A ground-state bootstrap for a spin-½ chain with XXZ, ZXX, XYY, YYX and XX terms

Each site n ∈ ℤ has a spin ½, with Pauli matrices Xₙ, Yₙ, Zₙ, and

H = Σₙ [−XₙXₙ₊₁Zₙ₊₂ − ZₙXₙ₊₁Xₙ₊₂ − 0.25 (XₙYₙ₊₁Yₙ₊₂ + YₙYₙ₊₁Xₙ₊₂) + 1.5 XₙXₙ₊₁].

Without a trial state, bound ⟨YₙYₙ₊₁⟩ and the energy per site, e, in every translation-invariant ground state.

Bounds are rounded outwards (lower ones down, upper ones up). Widths and percentages come from the printed bounds.

A ground state is stationary and no local operator A can lower its energy, so ⟨[H, A]⟩ = 0 and ⟨A†[H, A]⟩ ≥ 0. Here

[H, Xₙ] = 2i(−Xₙ₋₂Xₙ₋₁Yₙ + 0.25Xₙ₋₂Yₙ₋₁Zₙ + 0.25Xₙ₋₁ZₙYₙ₊₁ + 0.25Yₙ₋₁ZₙXₙ₊₁ − YₙXₙ₊₁Xₙ₊₂ + 0.25ZₙYₙ₊₁Xₙ₊₂),
[H, Yₙ] = 2i(1.5Xₙ₋₁Zₙ + 1.5ZₙXₙ₊₁ + Xₙ₋₂Xₙ₋₁Xₙ − 0.25Yₙ₋₂Yₙ₋₁Zₙ − Zₙ₋₂Xₙ₋₁Zₙ − Xₙ₋₁ZₙZₙ₊₁ − Zₙ₋₁ZₙXₙ₊₁ + XₙXₙ₊₁Xₙ₊₂ − ZₙXₙ₊₁Zₙ₊₂ − 0.25ZₙYₙ₊₁Yₙ₊₂),
[H, Zₙ] = 2i(−1.5Xₙ₋₁Yₙ − 1.5YₙXₙ₊₁ − 0.25Xₙ₋₂Yₙ₋₁Xₙ + 0.25Yₙ₋₂Yₙ₋₁Yₙ + Zₙ₋₂Xₙ₋₁Yₙ − 0.25Xₙ₋₁XₙYₙ₊₁ + Xₙ₋₁YₙZₙ₊₁ − 0.25Yₙ₋₁XₙXₙ₊₁ + Zₙ₋₁YₙXₙ₊₁ − 0.25XₙYₙ₊₁Xₙ₊₂ + YₙXₙ₊₁Zₙ₊₂ + 0.25YₙYₙ₊₁Yₙ₊₂).

A semidefinite program over locally translation-invariant density matrices on four spins gives only ⟨YₙYₙ₊₁⟩ ≥ −1. Each line adds one equation, or the real part of one inequality, rescaled and with its strings translated to the origin. It was picked for its gain and brevity, from up to 12 violated ones tried at that step. Its value at the previous optimum and the program's new bound follow. Any last steps that gained almost nothing are left out.
- A = Z₁ + Z₂: ⟨12X₁X₂ − 6Y₁Y₂ + 2X₁X₂X₃ − 8X₁X₂Z₃ − 3X₁Y₂Y₃ − 2Y₁X₂Y₃ − 3Y₁Y₂X₃ + 4Y₁Y₂Z₃ − 8Z₁X₂X₃ + 4Z₁Y₂Y₃⟩ ≤ 0 (was 6.00), and now ⟨YₙYₙ₊₁⟩ ≥ −0.963.
- A = Y₁X₂: ⟨6Z₁ + Z₁X₂ − 4Z₁Z₂ + 4X₁X₃ + X₁Z₃ − 4Z₁Z₃ + 6X₁Z₂X₃ + 4X₁X₂X₃X₄ − 4Y₁Y₂X₃X₄ − Y₁Y₂Z₃X₄ + Y₁Z₂Y₃X₄ − 4Z₁X₂Z₃X₄⟩ = 0 (was 4.78), and now ⟨YₙYₙ₊₁⟩ ≥ −0.960.
- A = Z₁Y₂: ⟨X₁X₂ + 4Z₁X₂ + X₁X₃ − Y₁Y₃ + 6X₁Y₂Y₃ − 6Z₁Z₂X₃ + X₁Y₂X₃Y₄ − Y₁Y₂Y₃Y₄ − 4Z₁X₂X₃X₄ − 4Z₁X₂Y₃Y₄ + 4Z₁Z₂X₃Z₄ + Z₁Z₂Y₃Y₄⟩ = 0 (was −1.60), and now ⟨YₙYₙ₊₁⟩ ≥ −0.959.
- A = Y₁Z₂: ⟨X₁X₂ + 4X₁Z₂ + X₁X₃ − Y₁Y₃ − 6X₁Z₂Z₃ + 6Y₁Y₂X₃ − 4X₁X₂X₃Z₄ + Y₁X₂Y₃X₄ − 4Y₁Y₂X₃Z₄ − Y₁Y₂Y₃Y₄ + Y₁Y₂Z₃Z₄ + 4Z₁X₂Z₃Z₄⟩ = 0 (was −3.10), and now ⟨YₙYₙ₊₁⟩ ≥ −0.940.

Starting afresh from ⟨YₙYₙ₊₁⟩ ≤ 1:
- A = Y₂ − iX₁Z₂: ⟨8Z₁ − 12X₁X₂ − 6X₁X₃ + 12X₁X₂Z₃ + 2X₁Y₂Y₃ + Y₁Y₂X₃ + 8Z₁X₂X₃ + 4X₁X₃Z₄ + X₁Y₃Y₄⟩ ≥ 6 (was 0.00), and now ⟨YₙYₙ₊₁⟩ ≤ 0.969.
- A = Z₁ − Z₂: ⟨12X₁X₂ + 6Y₁Y₂ − 2X₁X₂X₃ − 8X₁X₂Z₃ − 3X₁Y₂Y₃ + 2Y₁X₂Y₃ − 3Y₁Y₂X₃ − 4Y₁Y₂Z₃ − 8Z₁X₂X₃ − 4Z₁Y₂Y₃⟩ ≤ 0 (was 0.80), and now ⟨YₙYₙ₊₁⟩ ≤ 0.959.
- A = Z₁Y₂: ⟨X₁X₂ + 4Z₁X₂ + X₁X₃ − Y₁Y₃ + 6X₁Y₂Y₃ − 6Z₁Z₂X₃ + X₁Y₂X₃Y₄ − Y₁Y₂Y₃Y₄ − 4Z₁X₂X₃X₄ − 4Z₁X₂Y₃Y₄ + 4Z₁Z₂X₃Z₄ + Z₁Z₂Y₃Y₄⟩ = 0 (was −3.33), and now ⟨YₙYₙ₊₁⟩ ≤ 0.956.

Starting afresh from e ≤ 2.113:
- A = 2Y₁ + iZ₁: ⟨48X₁ − 60X₁X₂ − 16X₁Z₂ − 8Y₁Y₂ − 16Z₁X₂ − 16X₁Z₃ − 16Z₁X₃ + 56X₁X₂Z₃ + 7X₁Y₂Y₃ + 7Y₁Y₂X₃ + 56Z₁X₂X₃⟩ ≥ 0 (was −166.26), and now e ≤ 1.399.
- A = 2Y₂ − iX₁Z₂: ⟨32Z₁ − 60X₁X₂ − 24X₁X₃ + 60X₁X₂Z₃ + 7X₁Y₂Y₃ + 5Y₁Y₂X₃ + 52Z₁X₂X₃ + 16X₁X₃Z₄ + 4X₁Y₃Y₄⟩ ≥ 24 (was −102.06), and now e ≤ 0.255.
- A = Z₁: ⟨12X₁X₂ − 8X₁X₂Z₃ − 3X₁Y₂Y₃ − 3Y₁Y₂X₃ − 8Z₁X₂X₃⟩ ≤ 0 (was 2.61), and now e ≤ 0.075.

The state may be averaged over complex conjugation and over the Pauli strings that commute with H, which settles many equations. With the remaining ones that fit the window (for single strings A within it), and the inequalities of all A on k adjacent spins, the bounds are as follows. Widths are those of e, relative to the estimate |e| ≈ 1.98658 from the trial state below.

spins | k | equations | ⟨YₙYₙ₊₁⟩ | e | width / |e| | time
3 | 1 | 1 | −1 to 1 | −2.396 to 0.001 | 121% | 0.06 s
4 | 2 | 5 | −0.901 to 0.910 | −2.070 to 0.001 | 104% | 0.1 s
5 | 3 | 22 | −0.446 to 0.499 | −1.99359 to −1.048 | 48% | 2 s
6 | 3 | 92 | −0.351 to 0.439 | −1.9931 to −1.171 | 41% | 23 s

A matrix-product state of bond dimension 32 has ⟨YₙYₙ₊₁⟩ = −0.0906 and proves e ≤ −1.98658. On five spins:

conditions | ⟨YₙYₙ₊₁⟩
equations only | −0.899 to 0.927
equations, k = 1 | −0.899 to 0.924
equations, k = 2 | −0.705 to 0.775
equations, k = 3 | −0.446 to 0.499
e ≤ −1.98658 only | −0.225 to 0.028
equations, k = 3, e ≤ −1.98658 | −0.191 to 0.001

The interval from commutators, of width 0.945, is 3.7 times wider than the one from the trial energy, of width 0.253. On five spins positivity alone gives e ≥ −1.99517, and commutators raise that to −1.99359, closing about 18% of its gap to −1.98658. Without a trial state, the best bounds are −0.351 ≤ ⟨YₙYₙ₊₁⟩ ≤ 0.439 and −1.9931 ≤ e ≤ −1.171. They come from the first table's row for six spins. The programs' certificates are not printed.